He₂³⁺ at a bond length of 8, lowest δu state: bounding the mean inverse distance from a nucleus from both sides by a moment bootstrap

An electron moves around two fixed nuclei on the z axis: A, of charge 2, at z = −4, and B, of charge 2, at z = 4. Its distances are a from A and b from B. E is the lowest level with angular momentum 2 about the z axis that is odd in z. In atomic units, without the constant Coulomb energy between A and B,
  H = −∇²/2 + V, with V = −2/a − 2/b.
Take it as known from a trial state that E ≤ −0.427592. The trial state's other means are not bounds, however. The task is to bound the mean inverse distance from a nucleus in the exact state, without a basis set.

The configurations are |a − b| ≤ 8 ≤ a + b. Let c = (a² + b² − 64)/(2ab), the cosine of the angle between the directions to A and B. Also z = (a² − b²)/16. The lowest state is unique and has no nodes beyond those that its symmetry forces, so it is χ times a function of a and b that is symmetric in a and b, where χ = (x + iy)²z. As ∇²χ = 0, ∇²(χf) = χΔf, where Δf = ∇²f + 2∇χ·∇f/χ. Then
  |∇a|² = 1, |∇b|² = 1, ∇a·∇b = c, Δa = 8/(az) + 8/a, Δb = 8/b − 8/(bz).
The quantity to bound is the mean of O = 1/(2a) + 1/(2b). In the trial state, which comes from a large variational calculation, this mean is about 0.1859 (computed).

Let ψ be the lowest state, ⟨X⟩ the mean of X with weight |ψ|², and g = ∇ ln(ψ/χ). For any function f, ⟨f(H − E)⟩ = 0, which after integrating by parts reads
  ⟨f|g|²/2 + f(V − E) − Δf/4⟩ = 0.
For any vector field Y, integrating by parts gives
  ⟨Y·g + div Y/2⟩ = 0,
where div includes the weight |χ|², so that div(h∇v) = ∇h·∇v + hΔv. Here Y and ∇f must stay bounded near the charges, have no jumps, and grow at most like a power, so that no boundary term is left. The bootstrap keeps a few of these identities, forgets that they come from a wave function, and allows any probability distribution of the configuration and of g that satisfies them. The bound is the most extreme mean of any allowed distribution. An identity that this distribution already satisfies can't improve it alone. One that it violates may not either, if other distributions tie with it. To prove a bound, add the identities with multipliers, so that f and Y become sums. Completing the square in g gives
  ⟨f(V − E) − Δf/4 + div Y/2 − |Y|²/(2f)⟩ ≤ 0, provided that f ≥ 0.
As f ≥ 0, this stays true with E raised to −0.427592. Call the function in these brackets U. Then if O + U ≥ C everywhere, ⟨O⟩ ≥ C, and if O − U ≤ C everywhere, ⟨O⟩ ≤ C. “Proved” means that this was verified rigorously for all configurations by Bernstein subdivision. Proved bounds are rounded outwards. Limits are for ε → 0⁺, and a vanishing probability can still add to a mean that is large there. The distributions are rounded, so they meet even the kept identities only to within about 3% of their terms.

Each round scans a list of 16 simple identities for single additions, taking each f with its matching Y. It also looks for groups, by adding all the identities up to some degree and, if they gain, dropping the least useful in turn. It sets aside additions that gain too little, are numerically doubtful, or would bring more than 6 new identities or 14 in all. Of the rest it keeps the one with the largest estimate of ln(old gap/new gap)/(n + 1), even if another has a better bound. Here n is the number of identities added, and the gap is to the trial state's mean of O. Any other additions shown are picked afterwards, and only if their bounds are worse and don't nearly tie. The tests on the distributions also come afterwards, and play no part in the choice.

First the lower bound. Start with (1) and (2):
  (1) f = 1: ⟨|g|²⟩/2 − 2⟨1/a⟩ − 2⟨1/b⟩ − E = 0.
  (2) Y = ∇a + ∇b: ⟨∇a·g⟩ + ⟨∇b·g⟩ + 4⟨1/(az)⟩ − 4⟨1/(bz)⟩ + 4⟨1/a⟩ + 4⟨1/b⟩ = 0.
With f = 0.34 and Y = 0.06∇a + 0.06∇b, ⟨O⟩ ≥ 0.124 is proved.
The allowed distribution with the smallest ⟨O⟩ is about this one (computed), which no wave function has:
  probability 1 at a = 1/ε + 8, b = 1/ε (far away, on the axis, on the side of B), with g = −0.176∇a − 0.176∇b
  probability 0.25ε at a = 8 + ε, b = ε (at B), with g = −0.176∇a − 0.176∇b

Round 1. Some of the candidate identities, tested on this distribution with E = −0.427592:
  (3) f = ab: ⟨ab|g|²⟩/2 + 2⟨a/(bz)⟩ − 2⟨b/(az)⟩ − 2⟨a/b⟩ − 2⟨b/a⟩ − 2⟨a⟩ − 2⟨b⟩ − ⟨c⟩/2 − E⟨ab⟩ = 0.
    Here the left side tends to +∞.
  (4) Y = ab∇a + ab∇b: ⟨ab∇a·g⟩ + ⟨ab∇b·g⟩ − 4⟨a/z⟩ + 4⟨b/z⟩ + ⟨a(9 + c)⟩/2 + ⟨b(9 + c)⟩/2 = 0.
    Here the left side tends to −∞.
  (5) f = a + b: ⟨(a + b)|g|²⟩/2 − 2⟨1/(az)⟩ + 2⟨1/(bz)⟩ − 2⟨1/a⟩ − 2⟨1/b⟩ − 4 − 2⟨a/b⟩ − 2⟨b/a⟩ − E⟨a + b⟩ = 0.
    Here the left side tends to +∞.
  (6) Y = a∇b + b∇a: ⟨b∇a·g⟩ + ⟨a∇b·g⟩ − 4⟨a/(bz)⟩ + 4⟨b/(az)⟩ + 4⟨a/b⟩ + 4⟨b/a⟩ + ⟨c⟩ = 0.
    Here the left side tends to −∞.
  (7) f = a³ + b³: ⟨(a³ + b³)|g|²⟩/2 − 6⟨a/z⟩ + 6⟨b/z⟩ − 15⟨a⟩/2 − 15⟨b⟩/2 − 2⟨a³/b⟩ − 2⟨a²⟩ − 2⟨b³/a⟩ − 2⟨b²⟩ − E⟨a³ + b³⟩ = 0.
    Here the left side tends to +∞.
  (8) Y = a³∇b + b³∇a: ⟨b³∇a·g⟩ + ⟨a³∇b·g⟩ − 4⟨a³/(bz)⟩ + 4⟨b³/(az)⟩ + 4⟨a³/b⟩ + 4⟨b³/a⟩ + 3⟨a²c⟩/2 + 3⟨b²c⟩/2 = 0.
    Here the left side tends to −∞.
  (9) Y = a³∇a + b³∇b: ⟨a³∇a·g⟩ + ⟨b³∇b·g⟩ + 4⟨a²/z⟩ − 4⟨b²/z⟩ + 11⟨a²⟩/2 + 11⟨b²⟩/2 = 0.
    Here the left side tends to −∞.
Adding identities to those kept so far would give (computed):
  (3) and (4): ⟨O⟩ ≥ 0.157
  (5) and (6): ⟨O⟩ ≥ 0.168
  (7), (8) and (9): ⟨O⟩ ≥ 0.166
Keep (5) and (6). Leaving one of them out would give, for example (computed):
  (5) alone: ⟨O⟩ ≥ 0.143
With f = 0.34 + 0.06a + 0.06b and Y = (0.21 + 0.04b)∇a + (0.21 + 0.04a)∇b, ⟨O⟩ ≥ 0.1676 is proved.

Round 2. Some of the candidate identities:
  (10) f = a² + b²: ⟨(a² + b²)|g|²⟩/2 − 9 − 2⟨a²/b⟩ − 2⟨a⟩ − 2⟨b²/a⟩ − 2⟨b⟩ − E⟨a² + b²⟩ = 0.
  (11) Y = a²∇b + b²∇a: ⟨b²∇a·g⟩ + ⟨a²∇b·g⟩ − 4⟨a²/(bz)⟩ + 4⟨b²/(az)⟩ + 4⟨a²/b⟩ + 4⟨b²/a⟩ + ⟨ac⟩ + ⟨bc⟩ = 0.
  (12) Y = a²∇a + b²∇b: ⟨a²∇a·g⟩ + ⟨b²∇b·g⟩ + 4⟨a/z⟩ − 4⟨b/z⟩ + 5⟨a⟩ + 5⟨b⟩ = 0.
  (13) Y = a∇a + b∇b: ⟨a∇a·g⟩ + ⟨b∇b·g⟩ + 9 = 0.
Adding identities to those kept so far would give (computed):
  (10), (11) and (12): ⟨O⟩ ≥ 0.1790
  (13): ⟨O⟩ ≥ 0.1717
Keep (10), (11) and (12). Leaving one of them out would give, for example (computed):
  (10) and (11) alone: ⟨O⟩ ≥ 0.1787
  (10) and (12) alone: ⟨O⟩ ≥ 0.1715
With f = 1.147 + 0.028a + 0.028b + 0.0061a² + 0.0061b² and Y = (0.542 + 0.02b + 0.0006a² + 0.005b²)∇a + (0.542 + 0.02a + 0.005a² + 0.0006b²)∇b, ⟨O⟩ ≥ 0.1787 is proved.

Round 3. Some of the candidate identities:
  (14) f = a²b + ab²: ⟨(a²b + ab²)|g|²⟩/2 + 2⟨a²/(bz)⟩ + 4⟨a/z⟩ − 2⟨b²/(az)⟩ − 4⟨b/z⟩ − 2⟨a²/b⟩ − 9⟨a⟩/2 − 2⟨b²/a⟩ − 9⟨b⟩/2 − 2⟨a²⟩ − 4⟨ab⟩ − ⟨ac⟩ − 2⟨b²⟩ − ⟨bc⟩ − E⟨a²b + ab²⟩ = 0.
  (15) Y = a²b∇b + ab²∇a: ⟨ab²∇a·g⟩ + ⟨a²b∇b·g⟩ − 4⟨a²/z⟩ + 4⟨b²/z⟩ + 9⟨a²⟩/2 + 9⟨b²⟩/2 + 2⟨abc⟩ = 0.
  (16) Y = a²b∇a + ab²∇b: ⟨a²b∇a·g⟩ + ⟨ab²∇b·g⟩ + 10⟨ab⟩ + ⟨a²c⟩/2 + ⟨b²c⟩/2 = 0.
Adding identities to those kept so far would give (computed):
  (14), (15) and (16): ⟨O⟩ ≥ 0.1811
  (13): ⟨O⟩ ≥ 0.1837
Keep (13). With f = −1.0063 + 0.174a + 0.174b + 0.00055a² + 0.00055b² and Y = (−0.437 + 0.114a + 0.043b − 0.0041a² + 0.0046b²)∇a + (−0.437 + 0.043a + 0.114b + 0.0046a² − 0.0041b²)∇b, ⟨O⟩ ≥ 0.1836 is proved.

Round 4. Adding identities to those kept so far would give (computed):
  (7), (8) and (9): ⟨O⟩ ≥ 0.18435
  (3) and (4): ⟨O⟩ ≥ 0.18406
  (14), (15) and (16): ⟨O⟩ ≥ 0.18397
  (4): ⟨O⟩ ≥ 0.18388
Keep (7), (8) and (9). Leaving one of them out would give, for example (computed):
  (7) and (8) alone: ⟨O⟩ ≥ 0.18397
  (7) and (9) alone: ⟨O⟩ ≥ 0.18417
With f = 0.017 + 0.1564a + 0.1564b − 0.0047a² − 0.0047b² + 0.0006a³ + 0.0006b³ and Y = (0.091 + 0.07a + 0.04b − 0.0037a² + 0.0035b² + 0.00017a³ + 0.00025b³)∇a + (0.091 + 0.04a + 0.07b + 0.0035a² − 0.0037b² + 0.00025a³ + 0.00017b³)∇b, ⟨O⟩ ≥ 0.18428 is proved.

Now the upper bound. Start with (1) and (2).
With f = 0.35 and Y = 0.4∇a + 0.4∇b, ⟨O⟩ ≤ 0.77 is proved.
The allowed distribution with the largest ⟨O⟩ is about this one (computed), which no wave function has:
  probability 1 at a = 1/ε + 8, b = 1/ε (far away, on the axis, on the side of B), with g = −1.14∇a − 1.14∇b
  probability 1.5ε at a = 8 + ε, b = ε (at B), with g = −1.14∇a − 1.14∇b

Round 1. Some of the candidate identities, tested on this distribution with E = −0.427592:
  (14) as above.
    Here the left side tends to +∞.
  (15) as above.
    Here the left side tends to −∞.
  (16) as above.
    Here the left side tends to −∞.
  (5) as above.
    Here the left side tends to +∞.
  (6) as above.
    Here the left side tends to −∞.
  (3) as above.
    Here the left side tends to +∞.
  (4) as above.
    Here the left side tends to −∞.
Adding identities to those kept so far would give (computed):
  (14), (15) and (16): ⟨O⟩ ≤ 0.35
  (5) and (6): ⟨O⟩ ≤ 0.22
  (3) and (4): ⟨O⟩ ≤ 0.60
Keep (5) and (6). Leaving one of them out would give, for example (computed):
  (5) alone: ⟨O⟩ ≤ 0.60
With f = −0.06 + 0.1a + 0.1b and Y = (0.2 + 0.08b)∇a + (0.2 + 0.08a)∇b, ⟨O⟩ ≤ 0.225 is proved.
The allowed distribution with the largest ⟨O⟩ is about this one (computed), which no wave function has:
  probability 0.52 at a = 6.9, b = 2.7 (on the side of B), with g = −0.462∇a − 0.836∇b
  probability 0.48 at a = 11.6, b = 3.6 (on the axis, on the side of B), with g = −0.334∇a − 0.773∇b

Round 2. Some of the candidate identities, tested on this distribution with E = −0.427592:
  (10) as above.
    Here the left side is 53.7 − 9.0 − 54.2 − 18.3 − 2.2 − 6.3 + 42.5 ≈ 6.2.
  (11) as above.
    Here the left side is −8 − 89 − 24 + 1 + 108 + 4 + 5 + 1 ≈ −2.
  (12) as above.
    Here the left side is −77.9 − 9.6 + 8.6 − 3.1 + 45.8 + 15.7 ≈ −20.5.
  (13) as above.
    Here the left side is −7.09 − 2.93 + 9.00 ≈ −1.02.
  (3) as above.
    Here the left side is 15.8 + 1.5 − 0.2 − 5.8 − 0.7 − 18.3 − 6.3 − 0.2 + 12.7 ≈ −1.5.
  (4) as above.
    Here the left side is −24.7 − 29.2 − 8.6 + 3.1 + 43.5 + 14.8 ≈ −1.1.
  (14) as above.
    Here the left side is 220 + 12 + 9 − 0.6 − 3 − 54 − 41 − 2 − 14 − 179 − 119 − 5 − 20 − 1 + 170 ≈ −28.
  (15) as above.
    Here the left side is −87 − 306 − 73 + 9 + 402 + 45 + 35 ≈ 25.
  (16) as above.
    Here the left side is −275 − 99 + 297 + 29 + 3 ≈ −45.
Adding identities to those kept so far would give (computed):
  (10), (11) and (12): ⟨O⟩ ≤ 0.2083
  (13): ⟨O⟩ ≤ 0.2046
  (3) and (4): no gain (meaning under about 1% of what is left to gain)
  (14), (15) and (16): ⟨O⟩ ≤ 0.2052
Keep (13). With f = 1.73 + 0.008a + 0.008b and Y = (1 − 0.06a + 0.053b)∇a + (1 + 0.053a − 0.06b)∇b, ⟨O⟩ ≤ 0.2055 is proved.
The allowed distribution with the largest ⟨O⟩ is about this one (computed), which no wave function has:
  probability 0.9 at a = 9.4, b = 4 (on the side of B), with g = −0.353∇a − 0.685∇b
  probability 0.1 at a = 6.6, b = 1.4 (between A and B, on the side of B), with g = −0.378∇a − 0.706∇b
  probability 0.016ε at a = 1/ε + 8, b = 1/ε (far away, on the axis, on the side of B), with g = 0.438∇a + 0.438∇b

Round 3. Some of the candidate identities, tested on this distribution with E = −0.427592:
  (10) as above.
    Here the left side tends to +∞.
  (11) as above.
    Here the left side tends to +∞.
  (12) as above.
    Here the left side tends to +∞.
  (3) as above.
    Here the left side tends to +∞.
  (4) as above.
    Here the left side tends to +∞.
Adding identities to those kept so far would give (computed):
  (10), (11) and (12): ⟨O⟩ ≤ 0.1964
  (3) and (4): ⟨O⟩ ≤ 0.2038
Keep (10), (11) and (12). Leaving one of them out would give, for example (computed):
  (10) and (11) alone: ⟨O⟩ ≤ 0.2037
With f = 3.064 − 0.22a − 0.22b + 0.0079a² + 0.0079b² and Y = (1.491 − 0.18a − 0.029b + 0.007a² + 0.0003b²)∇a + (1.491 − 0.029a − 0.18b + 0.0003a² + 0.007b²)∇b, ⟨O⟩ ≤ 0.1968 is proved.
The allowed distribution with the largest ⟨O⟩ is about this one (computed), which no wave function has:
  probability 0.799 at a = 8.87, b = 4.48 (on the side of B), with g = −0.354∇a − 0.652∇b
  probability 0.12 at a = 11.5, b = 3.5 (on the axis, on the side of B), with g = −0.275∇a − 0.721∇b
  probability 0.081 at a = 6.8, b = 1.2 (between A and B, on the side of B), with g = −0.331∇a − 0.656∇b
  probability 0.98ε² at a = 1/ε + 8, b = 1/ε (far away, on the axis, on the side of B), with g = −0.462∇a − 0.462∇b

Round 4. Some of the candidate identities, tested on this distribution with E = −0.427592:
  (4) as above.
    Here the left side is −25.8 − 31.5 − 9.3 + 4.3 + 42.5 + 19.4 ≈ −0.4.
  (3) as above.
    Here the left side is 14.8 + 1.3 − 0.2 − 4.9 − 0.9 − 18.0 − 8.2 − 0.2 + 16.3 ≈ 0.0.
  (7) as above.
    Here the left side tends to +∞.
  (8) as above.
    Here the left side tends to −∞.
  (9) as above.
    Here the left side tends to −∞.
  (14) as above.
    Here the left side tends to +∞.
  (15) as above.
    Here the left side tends to −∞.
  (16) as above.
    Here the left side tends to −∞.
Adding identities to those kept so far would give (computed):
  (4): no gain
  (3) and (4): ⟨O⟩ ≤ 0.1963
  (7), (8) and (9): ⟨O⟩ ≤ 0.1908
  (14), (15) and (16): ⟨O⟩ ≤ 0.1935
Keep (7), (8) and (9). Leaving one of them out would give, for example (computed):
  (7) and (9) alone: ⟨O⟩ ≤ 0.1913
With f = 4.3937 − 0.2198a − 0.2198b + 0.0015a² + 0.0015b² + 0.00031a³ + 0.00031b³ and Y = (2.296 − 0.22a − 0.095b + 0.006a² + 0.01b² + 0.00009a³ − 0.00037b³)∇a + (2.296 − 0.095a − 0.22b + 0.01a² + 0.006b² − 0.00037a³ + 0.00009b³)∇b, ⟨O⟩ ≤ 0.191 is proved.

Together, 0.18428 ≤ ⟨O⟩ ≤ 0.191.